Order of two Bloch levels at Γ in a square lattice with plane group p4gm

A particle in the infinite continuum has H = −∇² + V, with

V = 0.6 C₁ − 0.2 C₂
C₁ = cos x cos y
C₂ = sin 3x sin 2y − sin 2x sin 3y

Lengths are in units of a/2π and energies of (2πħ/a)²/2m, for a square of side a. Reciprocal vectors G = (h, j) have integer entries, and |G|² = h² + j².

At Bloch vector k = (0, 0), sector A is even under (x, y) → (y + π, x + π), and odd under (−x + π, y + π). Sector B is even under (x + π, −y + π), and odd under (−x + π, y + π). Bound their lowest levels, E_A and E_B, and Δ = E_B − E_A.

Bounds are rounded outwards (lower ones down, upper ones up). Percentages, and bounds on Δ for this V, come from the printed numbers.

Term by term V ≥ −(0.6×1 + 0.2×2) = −1, and subdividing the cell proves V ≥ v = −0.798.

Sector A has symmetrized waves of kinetic energy 1, 2, 5, …, of which twelve are needed.

function | kinetic energy t | mean square
f₁ = cos x − cos y | 1 | 1
f₂ = sin x sin y | 2 | 1/4
f₃ = cos 2x cos y − cos x cos 2y | 5 | 1/2
f₄ = sin 2x sin 2y | 8 | 1/4
f₅ = cos 3x − cos 3y | 9 | 1
f₆ = sin 3x sin y + sin x sin 3y | 10 | 1/2
f₇ = cos 3x cos 2y − cos 2x cos 3y | 13 | 1/2
f₈ = sin 3x sin 3y | 18 | 1/4
f₉ = sin 4x sin 2y + sin 2x sin 4y | 20 | 1/2
f₁₀ = sin 5x sin y + sin x sin 5y | 26 | 1/2
f₁₁ = sin 4x sin 4y | 32 | 1/4
f₁₂ = sin 5x sin 3y + sin 3x sin 5y | 34 | 1/2

C₁f₁ = −(1/2) f₁ + (1/2) f₃
C₂f₁ = f₄ − (1/2) f₆ − f₈ + (1/2) f₉
Vf₁ = −0.3 f₁ + 0.3 f₃ − 0.2 f₄ + 0.1 f₆ + 0.2 f₈ − 0.1 f₉
C₁f₃ = (1/4) f₁ − (1/4) f₃ + (1/4) f₅ + (1/4) f₇
C₂f₃ = (1/2) f₂ + (1/4) f₆ − (1/4) f₉ + (1/4) f₁₀ − (1/2) f₁₁ + (1/4) f₁₂
Vf₃ = 0.15 f₁ − 0.1 f₂ − 0.15 f₃ + 0.15 f₅ − 0.05 f₆ + 0.15 f₇ + 0.05 f₉ − 0.05 f₁₀ + 0.1 f₁₁ − 0.05 f₁₂

So f₁ has energy θ = 1 − 0.3 = 0.7, and squared couplings (after normalization) w₃ = 0.3²/2 = 0.045, w₄ = 0.2²/4 = 0.01, w₆ = 0.1²/2 = 0.005, w₈ = 0.2²/4 = 0.01 and w₉ = 0.1²/2 = 0.005. Orthogonal to f₁ and f₃, H ≥ t + v ≥ 2 − 0.798 = 1.202. So E = 0.686 is a lower bound if the Schur complement of H − E on f₁ and f₃ is nonnegative. Each other function lowers that by at most the product of its couplings over t + v − E, which leaves [[a, b], [b, c]], with
a = 0.014 − 0.01/6.516 − 0.005/8.516 − 0.01/16.516 − 0.005/18.516 ≥ 0.011
c = 2.082 − 0.0025/0.516 − 0.0225/7.516 − 0.00125/8.516 − 0.01125/11.516 − 0.00125/18.516 − 0.00125/24.516 − 0.0025/30.516 − 0.00125/32.516 ≥ 2.07279
|b| = |0.15 + 0.0025/8.516 + 0.0025/18.516| ≤ 0.15043
As a > 0 and ac ≥ b², E_A ≥ 0.686. From above, f₁ + u f₃ has energy (0.7 + 0.3 u + 2.425 u²)/(1 + 0.5 u²), and u = −0.072 gives E_A ≤ 0.6892.

Sector B starts at t = 1, 2, 4, …, of which 15 are needed.

function | t | mean square
g₁ = sin y | 1 | 1/2
g₂ = sin x cos y | 2 | 1/4
g₃ = sin 2x | 4 | 1/2
g₄ = cos 2x sin y | 5 | 1/4
g₅ = cos x sin 2y | 5 | 1/4
g₆ = sin 2x cos 2y | 8 | 1/4
g₇ = sin 3y | 9 | 1/2
g₈ = sin 3x cos y | 10 | 1/4
g₉ = cos 2x sin 3y | 13 | 1/4
g₁₀ = sin 4x | 16 | 1/2
g₁₁ = sin 3x cos 3y | 18 | 1/4
g₁₂ = sin 2x cos 4y | 20 | 1/4
g₁₃ = sin x cos 5y | 26 | 1/4
g₁₄ = sin 4x cos 4y | 32 | 1/4
g₁₅ = sin 3x cos 5y | 34 | 1/4

C₁g₁ = (1/2) g₅
C₂g₁ = −(1/2) g₆ + (1/2) g₈ − (1/2) g₁₁ + (1/2) g₁₂
Vg₁ = 0.3 g₅ + 0.1 g₆ − 0.1 g₈ + 0.1 g₁₁ − 0.1 g₁₂
C₁g₅ = (1/4) g₁ + (1/4) g₄ + (1/4) g₇ + (1/4) g₉
C₂g₅ = −(1/4) g₂ + (1/4) g₃ − (1/4) g₈ + (1/4) g₁₀ − (1/4) g₁₂ + (1/4) g₁₃ − (1/4) g₁₄ + (1/4) g₁₅
Vg₅ = 0.15 g₁ + 0.05 g₂ − 0.05 g₃ + 0.15 g₄ + 0.15 g₇ + 0.05 g₈ + 0.15 g₉ − 0.05 g₁₀ + 0.05 g₁₂ − 0.05 g₁₃ + 0.05 g₁₄ − 0.05 g₁₅

Here θ = 1, and w₅ = 0.3²/2 = 0.045, w₆ = 0.1²/2 = 0.005, w₈ = 0.1²/2 = 0.005, w₁₁ = 0.1²/2 = 0.005 and w₁₂ = 0.1²/2 = 0.005. Keeping g₁ and g₅, with E = 0.9866 below 2 − 0.798:
a = 0.0134 − 0.005/6.2154 − 0.005/8.2154 − 0.005/16.2154 − 0.005/18.2154 ≥ 0.0114
c = 2.0067 − 0.00125/0.2154 − 0.0025/2.2154 − 0.01125/3.2154 − 0.0225/7.2154 − 0.00125/8.2154 − 0.01125/11.2154 − 0.0025/14.2154 − 0.00125/18.2154 − 0.00125/24.2154 − 0.00125/30.2154 − 0.00125/32.2154 ≥ 1.99161
|b| = |0.15 + 0.0025/8.2154 + 0.0025/18.2154| ≤ 0.15045
As a > 0 and ac ≥ b², E_B ≥ 0.9866. From above, g₁ + u g₅ has energy (1 + 0.3 u + 2.5 u²)/(1 + 0.5 u²), and u = −0.075 gives E_B ≤ 0.9888.

So far 0.2974 ≤ Δ ≤ 0.3028, which already puts A lower. Now let P project on a sector's n functions of least kinetic energy, listed above or not. Ritz's upper bound ignores the rest. Schur's lower bound keeps the couplings to them, but lowers V to −0.798 among them. Aronszajn's lowers W = V + 0.798 ≥ 0 to WP(PWP)⁻¹PW, and also bounds the second level, which Temple's inequality needs.

sector | n | Ritz (upper) | Schur | Aronszajn | Temple | (upper − best lower)/splitting | time
A | 1 | 0.700 | 0.684 | 0.684 | 0.550 | 5.3% | 3 ms
A | 3 | 0.6892 | 0.6860 | 0.6861 | 0.6654 | 1.0% | 3 ms
A | 7 | 0.68716 | 0.68622 | 0.68623 | 0.67493 | 0.31% | 3 ms
A | 16 | 0.68625892 | 0.68625881 | 0.68625881 | 0.68625600 | 3.7×10⁻⁵% | 4 ms
B | 1 | 1.000 | 0.984 | 0.984 | 0.678 | 5.3% | 3 ms
B | 3 | 1.000 | 0.983 | 0.984 | 0.932 | 5.3% | 3 ms
B | 7 | 0.9881 | 0.9867 | 0.9867 | 0.9718 | 0.47% | 3 ms
B | 17 | 0.9868087 | 0.9868073 | 0.9868073 | 0.9867714 | 0.00047% | 4 ms

Hence 0.30054838 ≤ Δ ≤ 0.30054989, and A is lower. Among all the levels at this k (uncertified), E_A is band 2 and E_B is shared by bands 3 and 4.

First-order perturbation theory gives Δ = 0.3. Second order gives 0.7 − 0.045/4 − 0.01/7 − 0.005/9 − 0.01/17 − 0.005/19 ≈ 0.685914 for A, which is provably too low, by about 0.11% of |Δ|. For B it gives 1 − 0.045/4 − 0.005/7 − 0.005/9 − 0.005/17 − 0.005/19 ≈ 0.986923, which is provably too high, by about 0.038% of |Δ|.

By Hellmann–Feynman, ⟨C⟩ is a level's slope in that term's amplitude. Every term has mean 0 in g₁. The means in the converged states are uncertified, and the last column is proved.

term | mean in f₁ | in state A | in state B | Δ without the term
C₁ | −1/2 | −0.54 | −0.04 | [0.00100, 0.00101]
C₂ | 0 | 0.03 | 0.02 | [0.299, 0.300]